Relaxation rate of a facilitated spin chain

In equilibrium the sites of an infinite chain independently hold 0 or 1, with probabilities 1/4 and 3/4. Site i is redrawn at rate 1 if at least one of the sets {i + 2} and {i + 1, i + 3} holds only 1's, and is frozen otherwise. Bound the generator's gap Δ.

All bounds are rounded outwards (lower ones down, upper ones up). The percentage width comes from the printed bounds.

Minus the generator is H = Σhᵢ, where hᵢ = g(1 − average over site i), and the rate g depends on the context, which is written with a dot for that site. A site with 111 on its right is always mobile, so that string can spread to free any site, and only constants are invariant.

On 2 free sites (in parentheses) between fixed ones, the nonzero blocks of H are
(00,01,10,11)010 (and 1 more with this spectrum): [[3,−3,0,0], [−1,4,0,−3], [0,0,3,−3], [0,−1,−1,2]]/4, eigenvalues 0, 1/2, 1, 3/2
(00,10)100 (and 1 more with this spectrum): [[3,−3], [−1,1]]/4, eigenvalues 0, 1
(00,01,10,11)101 (and 2 more with this spectrum): [[6,−3,−3,0], [−1,4,0,−3], [−1,0,4,−3], [0,−1,−1,2]]/4, eigenvalues 0, 1 (×2), 2

On 3 free sites, the slowest blocks of H are
(000,001,010,011,100,101,110,111)010 (and 1 more with this spectrum): [[3,−3,0,0,0,0,0,0], [−1,7,0,−3,0,−3,0,0], [0,0,3,−3,0,0,0,0], [0,−1,−1,5,0,0,0,−3], [0,0,0,0,3,−3,0,0], [0,−1,0,0,−1,5,0,−3], [0,0,0,0,0,0,3,−3], [0,0,0,−1,0,−1,−1,3]]/4, characteristic polynomial x(2x − 1)²(x − 1)(2x − 3)²(2x² − 6x + 3), eigenvalues 0, 1/2 (×2), (3 − √3)/2, 1, 3/2 (×2), …
(000,010,100,110)100: [[3,−3,0,0], [−1,4,0,−3], [0,0,3,−3], [0,−1,−1,2]]/4, eigenvalues 0, 1/2, 1, 3/2
(000,001,010,011,100,101,110,111)101 (and 2 more with this spectrum): [[6,−3,−3,0,0,0,0,0], [−1,7,0,−3,0,−3,0,0], [−1,0,7,−3,0,0,−3,0], [0,−1,−1,5,0,0,0,−3], [0,0,0,0,6,−3,−3,0], [0,−1,0,0,−1,5,0,−3], [0,0,−1,0,−1,0,5,−3], [0,0,0,−1,0,−1,−1,3]]/4, characteristic polynomial x(x − 1)²(2x − 3)(x − 2)²(4x² − 14x + 9), eigenvalues 0, (7 − √13)/4, 1 (×2), 3/2, 2 (×2), …

A short certificate, checked exactly, is M = 0.45{h₁,h₂} + 0.35{h₂,h₃} + 0.2{h₃,h₄} + 0.4{h₁,h₃} + 0.6{h₂,h₄} + {h₁,h₄} + ΣᵢΣ_P aᵢ(P) Pᵢ ≥ 0, where h = ΣP, with one projector P for each context:
context | a₁, a₂, a₃, a₄ | 1 − Σa
·010 | 0.01, 0.11, 0.2, 0.38 | 0.3
·011 | 0.1, 0, 0.2, 0.4 | 0.3
·101 | 0.48, 0.17, 0.04, 0.01 | 0.3
·110 | 0.34, 0.3, 0.01, 0.05 | 0.3
·111 | 0.5, 0.2, −0.03, 0.03 | 0.3
The anticommutators have total weight 1 at each distance up to 3, as in H², and farther terms commute and have products ≥ 0. So the translates of M add up to at most H² − 0.3H, and Δ ≥ 0.3.

Upper bounds. A test function Σₓe^(ikx)uₓ gives Δ ≤ f/S, its Dirichlet form over its variance, per site. Below, [w] is 1 where the string w occurs and 0 elsewhere. For u = [0] at k = 0, f sums probability × rate × |change|² over one direction of each move that contributes: (1→0)01 9/64 × 1/4 × 1; (1→0)101 27/256 × 1/4 × 1; (1→0)11 27/64 × 1/4 × 1. S is the Fourier sum of the covariances at all distances, and both come from unrounded values. The best few distinct bounds from each length of string, with k the best multiple of π/2 or π/3 for each u:
u | mean | covariance at distance 0, 1, … | k | S | f | Δ ≤
[0] | 1/4 | 3/16 | 0 | 3/16 | 171/1024 | 57/64
[10] | 3/16 | 39/256, −9/256 | π | 57/256 | 873/4096 | 291/304
[11] | 9/16 | 63/256, 27/256 | 0 | 117/256 | 1863/4096 | 207/208
[000] | 1/64 | 63/4096, 15/4096, 3/4096 | 0 | 99/4096 | 387/16384 | 43/44
[101] | 9/64 | 495/4096, −81/4096, 27/4096 | π | 711/4096 | 2925/16384 | 325/316
[0000] | 1/256 | 255/65536, 63/65536, 15/65536, 3/65536 | 0 | 417/65536 | 387/65536 | 129/139
[00000] | 1/1024 | 0.000976, 0.000243, 0.0000601, 0.0000143, … | 0 | 1695/1048576 | 387/262144 | 516/565
[000000] | 1/4096 | 0.000244, 0.0000610, 0.0000152, 3.76×10⁻⁶, … | 0 | 6813/16777216 | 387/1048576 | 688/757
Optimizing u on 2, 3, 7, 9 sites (2, 4, 64, 256 parameters, 0.3 s) gives Δ ≤ 0.883, 0.764, 0.637, 0.618.

Lower bounds. Let εₘ be the least nonzero level of m consecutive terms with the worst fixed boundary. Terms more than 3 apart commute, so their products are ≥ 0, and ‖h‖ ≤ 1. Squaring the block and adding its translates, as Knabe did, then gives Δ ≥ (mεₘ − 3²)/(m − 3), which no length below makes positive. More flexibly, a semidefinite program makes Σᵢⱼhᵢhⱼ/(m − |i − j|) − γΣhᵢ/m + Y⊗1 − 1⊗Y ≥ 0 on the block, where Y acts on the excited states of m − 1 terms, within each class of strings that they connect. Over all translates Y cancels and only distant products are missing, so H² ≥ γH and Δ ≥ γ.
m | largest matrix | εₘ ≥ | that boundary | unknowns in Y | γ | seconds
4 | 16 | 1/2 | …010 | 156 | 0.479 | 0.08
5 | 32 | 1/2 | …010 | 684 | 0.499 | 0.2
6 | 64 | 1/2 | …010 | 2860 | 0.499 | 3
7 | 128 | 0.499999 | …010 | – | not run | 0.04
8 | 256 | 0.499999 | …010 | – | not run | 0.2

What mattered at m = 5. Each version of that inequality is limited by a worst block state (uncertified), whose products at distance 0, 1, … add up to about the best γ, in units of its energy. With Y = 0 it has 11, 21, 3, 26, 39% of its energy on successive terms (averaged over degenerate states), whereas Y forces equal shares.
version | % of its energy in the leading contexts | products by distance | γ
Y = 0 | ·010: 40, ·101: 30, ·011: 22, ·111: 7, the rest: 1 | 1.0000, −0.2629, 0.1830, −0.8313, ≈0 | 0.0888
no products beyond distance 3 | ·010: 60, ·101: 23, ·011: 7, ·110: 6, the rest: 4 | 1.000, −0.112, −0.316, −0.077 | 0.495
full | ·010: 57, ·110: 22, ·101: 21 | 1.000, −0.211, −0.289, ≈0, ≈0 | 0.499

So 0.499 ≤ Δ ≤ 0.618, a width of 19% of the upper bound.